Combining N-representability conditions on a budget: 7 electrons in 6 orbitals of the radical CCO[O]

The radical C₂H₅O₂ (SMILES CCO[O], with its heavy atoms numbered from the left). Bond lengths in Å: C2–O3 1.42; O3–O4 1.30; C2–H9 1.09. We keep 7 electrons in 6 localized ROHF/6-31G orbitals of the doublet, and freeze the other 26. Filled in the mean field: 1 = σ(C2–O3), 2 = σ(C2–H9), 3 = π(O3–O4). Half filled: 4 = π*(O3–O4). Empty: 5 = σ*(C2–O3), 6 = σ*(C2–H9).

H = Σ h_pq E_pq + ½ Σ (pq|rs)(E_pq E_rs − δ_qr E_ps), where E_pq = a_p†a_q + b_p†b_q, and a and b annihilate up and down electrons. Our bounds are for this finite model, defined by these rounded integrals, with h_pq = h_qp, (pq|rs) = (qp|rs) = (rs|pq) and all others zero. Repulsion integrals under 6 were replaced by their mean field. All energies are in millihartree.
h11 = −4191, h22 = −2921, h33 = −3444, h44 = −2506, h55 = −2860, h66 = −2029, h12 = −128, h13 = −2, h15 = 334, h16 = −14, h23 = 14, h25 = −137, h26 = −266, h34 = −282, h36 = −9, h46 = 1, h56 = −68
(11|11) = 835, (11|22) = 390, (11|33) = 616, (11|44) = 368, (11|55) = 679, (11|66) = 390, (22|22) = 694, (22|33) = 275, (22|44) = 200, (22|55) = 449, (22|66) = 639, (33|33) = 690, (33|44) = 455, (33|55) = 501, (33|66) = 272, (44|44) = 732, (44|55) = 318, (44|66) = 202, (55|55) = 649, (55|66) = 450, (66|66) = 638
(12|12) = 11, (13|13) = 57, (14|14) = 10, (15|15) = 172, (16|16) = 12, (25|25) = 27, (26|26) = 160, (34|34) = 101, (35|35) = 20, (56|56) = 25
(11|12) = 14, (11|15) = −121, (11|25) = 37, (11|26) = 86, (11|34) = 118, (11|56) = 22, (22|12) = 14, (22|15) = 79, (22|16) = 22, (22|24) = 7, (22|25) = 10, (22|34) = 36, (22|56) = 15, (33|15) = −159, (33|16) = −7, (33|25) = 25, (33|26) = 38, (33|34) = 110, (33|36) = 9, (33|56) = 16, (44|15) = −65, (44|16) = −8, (44|24) = −8, (44|25) = 11, (44|26) = 27, (44|34) = −112, (55|12) = 13, (55|15) = −20, (55|25) = 24, (55|26) = 110, (55|34) = 88, (55|56) = 10, (66|12) = 9, (66|15) = 82, (66|16) = 17, (66|24) = 7, (66|26) = −11, (66|34) = 34, (66|56) = 9
(12|15) = 8, (12|16) = 10, (12|25) = 16, (12|26) = 9, (12|56) = 14, (13|14) = 23, (13|35) = −28, (13|45) = −13, (14|35) = −12, (15|16) = 8, (15|26) = 36, (15|34) = −46, (15|56) = −8, (16|25) = 13, (16|56) = 15, (25|26) = 7, (25|34) = 7, (25|56) = 22, (26|56) = −6, (34|56) = 6, (35|45) = 9

What is the best lower bound on the energy E of the lowest doublet that we can find, if the conditions that we add to P, Q and G may cost 2000 in all? The variational 2-RDM (two-electron reduced density matrix) lower bound, or bootstrap, is a semidefinite program. Its unknowns are the one- and two-body moments (expectation values), and it minimizes ⟨H⟩ under conditions that the true state meets. The moments that it finds, the minimizer, need not be those of any state. They can be taken real, and averaged over spin rotations. For an open shell, averaging over rotations makes the program smaller but the bound weaker. We start with the sum rules ⟨N⟩ = 7, ⟨E_pq N⟩ = 7⟨E_pq⟩ and ⟨S²⟩ = ¾, and with ⟨O†O⟩ ≥ 0 for every O that removes two electrons (the P condition), adds two (Q) or moves one (G).

For orbital 1, say, n1 = E11, m1 = 2 − n1, q1 = n1 − 1, S1 is its spin, and z1, s1 and d1 project on zero, single and double occupation. A configuration lists the number of electrons in each orbital. The upper bound comes from a truncated configuration-interaction (CI) trial state, here CI in the configurations 222100, 202102, 022120, 121210, 112111, 202120, 211210, 220120, 221200, 122110, 002122 and 112102, at −14508.232. Its main configurations, with their weights rounded down, are 222100 98.3%, 202102 0.83%, 022120 0.57%, 121210 0.11%, 112111 0.07%. We build several such states with the help of full CI, which is affordable here, and pick one with a small error. Full CI also guides the search, by showing how much is left to gain. Numbers are computed in floating point unless they are called proved. Proved bounds are rounded outwards. Unproved energies and gains can be off by 1 in their last digit, as we round them so that they add up. Working uses the printed numbers, an expectation value given without working uses the unrounded moments, and a 0 may be a small number rounded.

P, Q and G give −14510.538, which leaves a gap of 2.306. We show a few of the moments, rounded, in units of 10⁻⁴. We mostly pick ones that differ a lot from the trial state's, or that a test below depends on.
moment | meaning | trial state | minimizer
z1 | σ(C2–O3) empty | 58 | 64
m2n5 | holes in σ(C2–H9) times electrons in σ*(C2–O3) | 17 | 81
m2n6 | holes in σ(C2–H9) times electrons in σ*(C2–H9) | 343 | 370
q4n5 | excess electrons in π*(O3–O4) times electrons in σ*(C2–O3) | 13 | 52
S1·S4 | spin correlation of σ(C2–O3) and π*(O3–O4) | 0 | 26
S2·S4 | spin correlation of σ(C2–H9) and π*(O3–O4) | 0 | −21
E51² | a pair from σ(C2–O3) to σ*(C2–O3) | −1521 | −1584
Against the trial state, the minimizer changes the terms of H that move no electrons by +2.80. Among the others, it saves most on moving a pair from σ(C2–O3) to σ*(C2–O3) (−1.09), then a pair from σ(C2–H9) to σ*(C2–H9) (−0.89), then two electrons from σ(C2–O3) and π(O3–O4) to π*(O3–O4) and σ*(C2–O3) (−0.81).

Erdahl's T1 condition is ⟨O†O + OO†⟩ ≥ 0 for any sum O of products of three annihilators. The three-body terms cancel. T2 is like T1, but for products of a creator followed by two annihilators. The negative eigenvalues of the whole T1 matrix, over spin orbitals, add up to −339 in those units, with most weight on products of the orbitals 256 (21%), 246 (16%), 145 (13%) and 125 (9%). Those of T2 add up to −1464, led by 1†26 (7%), 5†15 (5%), 2†24 (4%) and 2†25 (4%).

To find the numbered tests, we scan thousands of simple inequalities at the minimizer, and pick a few that it breaks, favouring short ones with a large estimated gain.

(1) The spin of π*(O3–O4) can couple to σ(C2–O3) only while that holds one electron, and S1·S4 is −¾ in a singlet and ¼ in a triplet. So S1·S4 ≤ ¼ s1.
⟨¼ s1 − S1·S4⟩ = ¼(23) − 26 = −20.25, which is impossible. The trial state gives 5.2.

(2) An odd number of electrons in σ(C2–H9), σ*(C2–O3) and σ*(C2–H9) leaves a net spin. With Y = m2 − n5 − n6 + 1 and T = S2 + S5 + S6, Y + 2Tz is odd, so its square is at least 1, and averaging over rotations gives 3Y² + 4T² ≥ 3.
⟨Y²⟩ = ⟨1 + 3 m2 − n5 − n6 + 2 z2 + 2 d5 + 2 d6 − 2 m2n5 − 2 m2n6 + 2 n5n6⟩ = 10000 + 3(189) − 159 − 188 + 2(94) + 2(72) + 2(90) − 2(81) − 2(370) + 2(49) = 9928
⟨T²⟩ = ⟨¾ s2 + ¾ s5 + ¾ s6 + 2 S2·S5 + 2 S2·S6 + 2 S5·S6⟩ = ¾(2) + ¾(15) + ¾(7) + 2(2) + 2(−2) + 2(−2) = 14
⟨3Y² + 4T² − 3⟩ = 3(9928) + 4(14) − 30000 = −160, which is impossible. The trial state gives 0.1.

(3) An odd number of electrons in σ(C2–H9), σ*(C2–O3) and σ*(C2–H9) leaves a net spin. With Y = m2 − n5 − n6 + 1 and T = S2 − S5 + S6, Y + 2Tz is odd, so 3Y² + 4T² ≥ 3.
⟨Y²⟩ = ⟨1 + 3 m2 − n5 − n6 + 2 z2 + 2 d5 + 2 d6 − 2 m2n5 − 2 m2n6 + 2 n5n6⟩ = 10000 + 3(189) − 159 − 188 + 2(94) + 2(72) + 2(90) − 2(81) − 2(370) + 2(49) = 9928
⟨T²⟩ = ⟨¾ s2 + ¾ s5 + ¾ s6 − 2 S2·S5 + 2 S2·S6 − 2 S5·S6⟩ = ¾(2) + ¾(15) + ¾(7) − 2(2) + 2(−2) − 2(−2) = 14
⟨3Y² + 4T² − 3⟩ = 3(9928) + 4(14) − 30000 = −160, which is impossible. The trial state gives 58. Mixing in 160/218 ≈ 73% of the trial state would repair it, so alone it can close at most that much of the gap.

(4) An orbital that is empty or doubly occupied acts as a spin ½ (Anderson's pseudospin), which adding a pair flips. W = ¼[(n4 − 1)(n5 − 1) + (E45² + E54²)] is a product of the pseudospins of π*(O3–O4) and σ*(C2–O3). It is ¼ or −¾ if neither is singly occupied, and otherwise 0. So W ≤ ¼(1 − s4).
⟨¼(1 − s4) − W⟩ = ⟨¼ + ¼ q4 − ¼ s4 − ¼ q4n5 − ½ E54²⟩ = 2500 + ¼(21) − ¼(9977) − ¼(52) − ½(8) = −6, which is impossible. The trial state gives 3.9.

T2′ extends T2 by letting each of its two squares add its own single annihilators, on any of the same orbitals, to O. Braces limit O to some orbitals. Three sets in braces give the orbitals for each of O's three factors. Doublet or quartet limits O to that spin. We can ask that a few orbitals have a positive reduced density matrix, with only the electron numbers and spins that the other orbitals can complete. Its higher moments are new unknowns, shared with any other condition on those orbitals. Three-positivity is ⟨O†O⟩ ≥ 0 for every O with terms of degree one and three, with the three-body moments as new unknowns.
A condition's cost is its number of Lagrange multipliers: one for an equation or inequality, and r(r + 1)/2 for each spin block with r rows, which makes 2034 for P, Q and G. Its least eigenvalue is that of its matrix at the current minimizer, in the moments' units, with a row for each distinct product of operators. Its gain is the rise in the bound when we add it and solve again. A density matrix has a row for each allowed state. Higher moments are chosen to make the least eigenvalue as large as possible, even where kept conditions share them.
These are the candidates, each tried on its own. Some come from the tests. The others are of types drawn at random, with any orbitals picked from many choices for a large estimated gain, at this minimizer or at the one with another candidate added.
condition | cost | least eigenvalue | gain
(a) (3) alone | 1 | – | 0.104
(b) doublet T1 on {4}{1,5}{1,5} | 10 | −19 | 0.052
(c) density matrix of {1,4} | 15 | −9.9 | 0.057
(d) T2 on {1,4,5,6}†{1,5}{1,4,5} | 606 | −26 | 0.119
(e) T2′ on {2,5,6} | 606 | −7.3 | 0.391
(f) T1 on {1,2,3,5,6} | 875 | −17 | 1.324
(g) doublet T2 on {1,2,5,6}†{5,6}{1,2,6} | 990 | −20 | 1.064
(h) three-positivity on {1,2,6} | 1094 | −20 | 0.643

Do the gains add? We try some pairs.
conditions | cost | sum of their gains | gain together
(a) and (b) | 11 | 0.156 | 0.159
(a) and (e) | 607 | 0.495 | 0.426
(a) and (h) | 1095 | 0.747 | 0.644
(b) and (c) | 25 | 0.109 | 0.057
(b) and (d) | 616 | 0.171 | 0.119
(c) and (e) | 621 | 0.448 | 0.450
(c) and (f) | 890 | 1.381 | 1.370
(c) and (h) | 1109 | 0.700 | 0.717
(d) and (h) | 1700 | 0.762 | 0.763
(e) and (g) | 1596 | 1.455 | 1.098
(e) and (h) | 1700 | 1.034 | 0.675
(f) and (h) | 1969 | 1.967 | 1.338
Of these pairs, (f) and (h) overlap most, by 0.629. (c) and (h) help each other most, by 0.017.

These are all the combinations that fit the budget and leave no room for another candidate.
conditions | cost | sum of their gains | gain together
(a), (b), (c), (d) and (e) | 1238 | 0.723 | 0.508
(a), (b), (c), (d) and (f) | 1507 | 1.656 | 1.378
(a), (b), (c), (d) and (g) | 1622 | 1.396 | 1.115
(a), (b), (c), (d) and (h) | 1726 | 0.975 | 0.766
(a), (b), (c), (e) and (f) | 1507 | 1.928 | 1.370
(a), (b), (c), (e) and (g) | 1622 | 1.668 | 1.144
(a), (b), (c), (e) and (h) | 1726 | 1.247 | 0.750
(a), (b), (c), (f) and (g) | 1891 | 2.601 | 1.377
(a), (b), (c), (f) and (h) | 1995 | 2.180 | 1.383
We keep (a), (b), (c), (f) and (h). Adding up the separate gains would have chosen (a), (b), (c), (f) and (g), and lost 0.006.

The gap is now 0.923. What is still wrong with the minimizer?
moment | meaning | trial state | minimizer
d6 | σ*(C2–H9) doubly occupied | 84 | 85
z2 | σ(C2–H9) empty | 85 | 87
S2·S4 | spin correlation of σ(C2–H9) and π*(O3–O4) | 0 | −26
S4·S6 | spin correlation of π*(O3–O4) and σ*(C2–H9) | 0 | 38
E41E53 | electrons from σ(C2–O3) to π*(O3–O4) and from π(O3–O4) to σ*(C2–O3) | −94 | 23
Against the trial state, the minimizer changes the terms of H that move no electrons by +1.66. Among the others, it saves most on moving two electrons from σ(C2–O3) and π(O3–O4) to π*(O3–O4) and σ*(C2–O3) (−0.56), then two electrons from σ(C2–O3) and σ(C2–H9) to σ*(C2–O3) and σ*(C2–H9) (−0.32), then two electrons from π(O3–O4) and π*(O3–O4) to σ*(C2–O3) (−0.29).

The negative eigenvalues of T1 add up to −146, led by 246 (57%), 145 (5%), 155 (4%) and 135 (4%). Those of T2 add up to −700, led by 6†46 (15%), 4†26 (12%), 2†24 (8%) and 4†15 (4%).

(5) The spin of σ(C2–H9) can't pair fully with σ(C2–O3) and π*(O3–O4) at once. They have spin j ≤ 1, and its product with a spin ½ is at least −(j + 1)/2. So S2·(S1 + S4) ≥ −s2.
⟨s2 + S1·S2 + S2·S4⟩ = 12 + (−6) + (−26) = −20, which is impossible. The trial state gives 4.5.

(6) W = S5·S6 − S4·S6 vanishes unless σ*(C2–H9) has an unpaired electron. If only orbital 5 has one too, W ≥ −¾, and if only 4 has, W ≥ −¼. If both have, W is 0 in the quartet and ±½√3 in the doublets. So, rounding down, W ≥ −⅞ s6.
⟨⅞ s6 + S5·S6 − S4·S6⟩ = ⅞(10) + (−6) − 38 ≈ −35, which is impossible. The trial state gives 2.2.

Leaving out each addition in turn would lose 0.000, 0.000, 0.008, 0.665 and 0.013. So doublet T1 on {4}{1,5}{1,5}, for one, could now be dropped. For comparison, P, Q and G would leave 0.740 with all of T1 at a cost of 2695, or 0.319 with all of T2′ at a cost of 30201.

For the member of the multiplet with Sz = S, which S₊ annihilates, instead of the average over rotations, P, Q and G alone would cost 5772 and leave an energy gap of 1.713.

For the conditions that we kept, the Lagrange multipliers write H as a constant plus terms with nonnegative expectation values (a sum-of-squares certificate, too long to print). Rounding them and the trial state, checking in exact arithmetic and rounding the result outwards proves −14509.155 ≤ E ≤ −14508.232.
Evaluating the certificate in the trial state shows where the remaining gap is, rounded so as to add up: 0.029 in P, 0.294 in Q, 0.468 in G, 0.014 in the density matrix of {1,4}, 0.104 in T1 on {1,2,3,5,6} and 0.014 in three-positivity on {1,2,6}. The other conditions have under 0.001 each. Full CI gives −14508.537, so 0.305 of the gap is the trial state's own error.